Quantum bond vibrations in an acyclic C₁₂H₁₄ skeleton

In a Su–Schrieffer–Heeger model without Coulomb terms, 12 π electrons in all, each of spin ½, move on 12 carbon atoms, bonded along 1–2–3–4–5–6–7–8, 5–11–12, 6–9–10. The one-electron matrix h has −t on each of the 11 bonds, and each t is the coordinate of its own untruncated oscillator, with the potential (t − 1)²/κ and the quantum ω. In units of an unstrained bond's hopping, κ = 0.8 and ω = 0.1. Enclose the ground energy E, counted from the free oscillators' zero-point energy.

Bounds are rounded outwards (lower ones down, upper ones up), and both terms of a bond's energy are rounded so as to lower it. The tables' gaps come from the printed numbers.

At t = 1, det(x + h) = (x − 1)(x + 1)(x¹⁰ − 10x⁸ + 33x⁶ − 42x⁴ + 17x² − 1). The occupied Hückel levels are −2.187, −1.652, −1.348, −1.000, −0.773, −0.265, which before rounding give −14.453. A Lewis structure that doubles 1–2, 3–4, 5–6, 7–8, 9–10, 11–12, at t = 1.8, gives E ≤ −6·2.8 = −16.8.

At any geometry the electrons' energy is at least −tr|X|, with X = h − μ, and tr|X| ≤ tr(A + XA⁻¹X)/2 for every matrix A > 0. That is quadratic in the t's, so H lies above a set of softened harmonic oscillators. For μ = 0 and a diagonal A, each atom adds −A/2. A bond gains −ct², with c the mean of 1/A on its two atoms, and its ground energy is −c/(1 − κc) + (ω/2)(√(1 − κc) − 1).
A = 2.2, as in McClelland's bound, gives E ≥ −12·1.1 − 11(0.7143 + 0.0102) = −21.1695. Better, take A = 1.7 on the four atoms with one bond, 2.3 on the six atoms with two bonds and 2.6 on the two atoms with three bonds:
four bonds of type 1–2: c = 200/391, 1 − κc = 231/391, energy −0.8659 − 0.0116
two bonds of type 2–2: c = 10/23, 1 − κc = 15/23, energy −0.6667 − 0.0097
four bonds of type 2–3: c = 245/598, 1 − κc = 201/299, energy −0.6095 − 0.0091
one bond of type 3–3: c = 5/13, 1 − κc = 9/13, energy −0.5556 − 0.0084
So E ≥ −(4·1.7 + 6·2.3 + 2·2.6)/2 − 4·0.8775 − 2·0.6764 − 4·0.6186 − 1·0.564 = −20.8012.

From above, relaxing the bonds to t = 1 + κp, with p the bond order, moves the levels to −3.17, −2.50, −2.09, −1.74, −1.38, −0.61, at an elastic cost of 4.308. From the unrounded levels, that determinant gives E ≤ −18.658, and mixing in states with one phonon and one electron–hole pair gives E ≤ −18.690 (20 ms). The unrounded levels' HOMO–LUMO gap goes from 0.531 to 1.224. The tables give upper minus lower bound relative to the upper bound's gain over Hückel, here 4.237. The choice A = |X|, with μ at the Fermi level, makes the inequality exact at one geometry. At the relaxed one its diagonal is 1.60, 2.10, 1.92, 1.96, 2.18, 2.14, 2.09, 1.60, 2.09, 1.60, 2.08, 1.61. The first two rows are worked above, and each later bound is a separate certificate with a full matrix A.
A | E ≥ | gap
a number | −21.1695 | 59%
by number of bonds | −20.8012 | 50%
|X| with every t ≈ 1.52 | −22.106 | 81%
|X| at the relaxed geometry | −18.842 | 3.6%
optimized (4 ms) | −18.838 | 3.5%

At the relaxed geometry the comparison potential touches the true one and is convex, so for classical nuclei that geometry is the global minimum (to 10⁻⁶ in energy). The optimized A leaves frequencies of 0.52, 0.56, 0.57, 0.60, 0.60, 0.67, 0.76, 0.78, 0.79, 0.80, 0.82 times ω. Against the determinant it loses 0.180, 1.7% of that in the potential's minimum and 98.3% in zero-point energy, while the phonon admixture gains 0.032. Uncertified:
bonds | Hückel p | relaxed t | mean t in the lower bound
1–2 | 0.86 | 1.74 | 1.73
2–3 | 0.49 | 1.31 | 1.32
3–4 | 0.76 | 1.68 | 1.66
4–5 | 0.50 | 1.33 | 1.34
5–6 | 0.62 | 1.59 | 1.56
5–11 | 0.44 | 1.29 | 1.30
6–7, 6–9 | 0.46 | 1.30 | 1.31
7–8, 9–10 | 0.87 | 1.74 | 1.73
11–12 | 0.89 | 1.74 | 1.73

one change | range of relaxed t | E ≥, relaxed A | E ≥, optimized A | E ≤ | gap
ω = 0.03 | as above | −18.714 | −18.714 | −18.668 | 1.1%
ω = 0.3 | as above | −19.206 | −19.180 | −18.746 | 10%
ω = 0.5 | as above | −19.571 | −19.505 | −18.795 | 16%
ω = 1 | as above | −20.482 | −20.261 | −18.896 | 31%
κ = 0.1 | 1.04 to 1.09 | −15.000 | −14.999 | −14.973 | 5.0%
κ = 0.2 | 1.08 to 1.18 | −15.546 | −15.545 | −15.496 | 4.7%
κ = 0.3 | 1.12 to 1.27 | −16.093 | −16.092 | −16.021 | 4.5%
κ = 1.2 | 1.39 to 2.13 | −21.067 | −21.063 | −20.874 | 2.9%
κ = 1.5 | 1.45 to 2.43 | −22.753 | −22.749 | −22.537 | 2.6%